Ground-space overlaps and the gap of a qutrit chain with a matrix-product ground state

On an infinite chain with the states |0⟩, |1⟩, |2⟩, Ω has amplitudes ⋯A(s₁)A(s₂)⋯, where
A(0) = [[1,−2], [−1,1]]
A(1) = [[1,1], [1,−2]]
A(2) = [[1,1], [2,1]]
In H = Σhᵢ, each h projects 2 adjacent sites on the kernel of their density matrix in Ω. Bound the bulk gap Δ.

All bounds are rounded outwards (lower ones down, upper ones up). Percentages come from the printed bounds.

The entries of A(s₁)A(s₂) give the 2-site states that occur in Ω:
(1,1): 3|00⟩ − |01⟩ − 3|02⟩ + 2|11⟩ + 3|12⟩ + 2|21⟩ + 3|22⟩
(1,2): −4|00⟩ + 5|01⟩ − |02⟩ − |10⟩ − |11⟩ + 2|12⟩ − |20⟩ − |21⟩ + 2|22⟩
(2,1): −2|00⟩ + |02⟩ + 3|10⟩ − |11⟩ − 3|12⟩ + |20⟩ + 3|21⟩ + 4|22⟩
(2,2): 3|00⟩ − 3|01⟩ − 4|10⟩ + 5|11⟩ − |12⟩ − 3|20⟩ + 3|22⟩
They span 4 of 9 dimensions. Products of length 2 span all 2×2 matrices and 3 sites have exactly 4 zero-energy states. So on any longer stretch those differ only by their end indices, and Ω is the infinite chain's only one.

Lower bounds. Let εₘ be the least nonzero level of m consecutive terms with open ends. Terms more than 1 apart commute, so their products are ≥ 0, and ‖h‖ ≤ 1. Squaring the block and adding its translates, as Knabe did, then gives Δ ≥ (mεₘ − 1)/(m − 1), which no length below makes positive. A semidefinite program also finds a γ for which H² − γH splits into positive m-term pieces and positive distant products, so Δ ≥ γ.
m | largest matrix | εₘ ≥ | unknowns in the program | γ | seconds
2 | 27 | 0.0998 | 15 | fails (≈ −0.37) | 0.02
3 | 81 | 0.1031 | 276 | 0.0955 | 0.2
4 | 243 | 0.0999 | 3003 | 0.1174 | 9
5 | 729 | 0.1034 | – | not run | 0.4

The transfer map E(X) = ΣA(s)XA(s)ᵀ is [[3,0,0,6], [2,0,5,−3], [2,5,0,−3], [6,−1,−1,6]] on X₁₁,X₁₂,X₂₁,X₂₂. From (x + 5)(x − 11)(x² − 3x − 12) = 0 its top eigenvalue is λ = 11, with left eigenvector L = [[4,−1], [−1,6]] and right R = [[3,−1], [−1,4]]. The next in modulus is 5.27, so the correlation length is 1.36.

Inner products of n-site ground states are entries of Eⁿ:
E²: [[45,−6,−6,54], [−2,28,3,−21], [−2,3,28,−21], [50,−11,−11,78]]
E³: [[435,−84,−84,630], [−70,36,161,−231], [−70,161,36,−231], [574,−133,−133,834]]
E⁴: [[4749,−1050,−1050,6894], [−1202,1036,411,−2397], [−1202,411,1036,−2397], [6194,−1499,−1499,9246]]
They fix δ = ‖G_XY G_YZ − G_XYZ‖, where G projects on the zero-energy states of adjacent stretches X, Y, Z. Following Fannes, Nachtergaele and Werner, cover the chain by blocks XY of m terms, s = |X| = |Z| sites apart. Each is at least εₘ(1 − G), and those projectors add up to an operator with gap at least 1 − 2δ. Averaging over the s placements gives Δ ≥ (s/m)εₘ(1 − 2δ):
2+1+2 sites: δ ≤ 0.757, no bound
2+2+2 sites: δ ≤ 0.306, Δ ≥ (2/3)·0.1031·0.388 ≥ 0.0266
3+2+3 sites: δ ≤ 0.289, Δ ≥ (3/4)·0.0999·0.422 ≥ 0.0316
3+3+3 sites: δ ≤ 0.159, Δ ≥ (3/5)·0.1034·0.682 ≥ 0.0423
Nachtergaele's martingale method instead sorts an excitation by the leftmost site Z at which it leaves the ground space. If YZ has n sites and m terms, X is infinite and δ√n < 1, then Δ ≥ εₘ(1 − δ√n)²/m:
∞+2+1 sites: δ ≤ 0.28, δ√3 ≤ 0.485, Δ ≥ 0.0998·0.515²/2 ≥ 0.0132
∞+3+1 sites: δ ≤ 0.184, δ√4 ≤ 0.368, Δ ≥ 0.1031·0.632²/3 ≥ 0.0137
∞+4+1 sites: δ ≤ 0.0686, δ√5 ≤ 0.154, Δ ≥ 0.0999·0.846²/4 ≥ 0.0178
∞+5+1 sites: δ ≤ 0.0418, δ√6 ≤ 0.103, Δ ≥ 0.1034·0.897²/5 ≥ 0.0166

One site has density matrix [[174,−124,−36], [−124,166,23], [−36,23,78]]/418. A single mode Σₓe^(ikx)(Oₓ − ⟨O⟩)Ω is orthogonal to Ω, so Δ is at most its energy f/S, where f and S are the Fourier sums over all x of ⟨O₀†HOₓ⟩ and of the connected Cₓ = ⟨O₀†Oₓ⟩. Cₓ and S come from unrounded values:
O | ⟨O⟩ | C₀, C₁, C₂ | f | k | S | Δ ≤
|0⟩⟨0| | 87/209 | 0.243, 0.0412, 0.00328 | 0.249 + 0.0852 cos k | 0 | 0.349 | 0.958
|0⟩⟨1| | −62/209 | 0.309, −0.0110, 0.0362 | 0.3209 − 0.01857 cos k | π | 0.4294 | 0.791
|0⟩⟨2| | −18/209 | 0.179, 94/43681, −0.000616 | 0.261 + 0.0197 cos k | π | 0.173 | 1.40
|1⟩⟨0| | −62/209 | 0.328, −0.0110, 0.0362 | 0.3381 + 0.05580 cos k | π | 0.4485 | 0.630
|1⟩⟨1| | 83/209 | 0.239, 0.0232, −0.000291 | 0.336 + 0.0912 cos k | π | 0.189 | 1.30
|1⟩⟨2| | 23/418 | 0.184, −0.0278, 0.00959 | 0.2119 − 0.01602 cos k | π | 0.2845 | 0.802
|2⟩⟨0| | −18/209 | 0.409, 94/43681, −0.000616 | 0.453 − 0.0350 cos k | 0 | 0.412 | 1.02
|2⟩⟨1| | 23/418 | 0.394, −0.0278, 0.00959 | 0.3596 + 0.02301 cos k | π | 0.4950 | 0.680
|2⟩⟨2| | 39/209 | 0.152, 0.0517, 0.0250 | 0.0941 + 0.0107 cos k | 0 | 0.351 | 0.299
Optimizing a plane wave of one tensor that replaces the A's on 1, 2, 3, 4, 5 sites (8, 24, 72, 216, 648 parameters, 2 s) gives Δ ≤ 0.141, 0.128, 0.1262, 0.1258, 0.1257 at k = 0, π, π, π, π.

So 0.1174 ≤ Δ ≤ 0.1257, a width of 6.6% of the upper bound. Overlapping blocks reach 34% of the upper bound, and the martingale method 14%.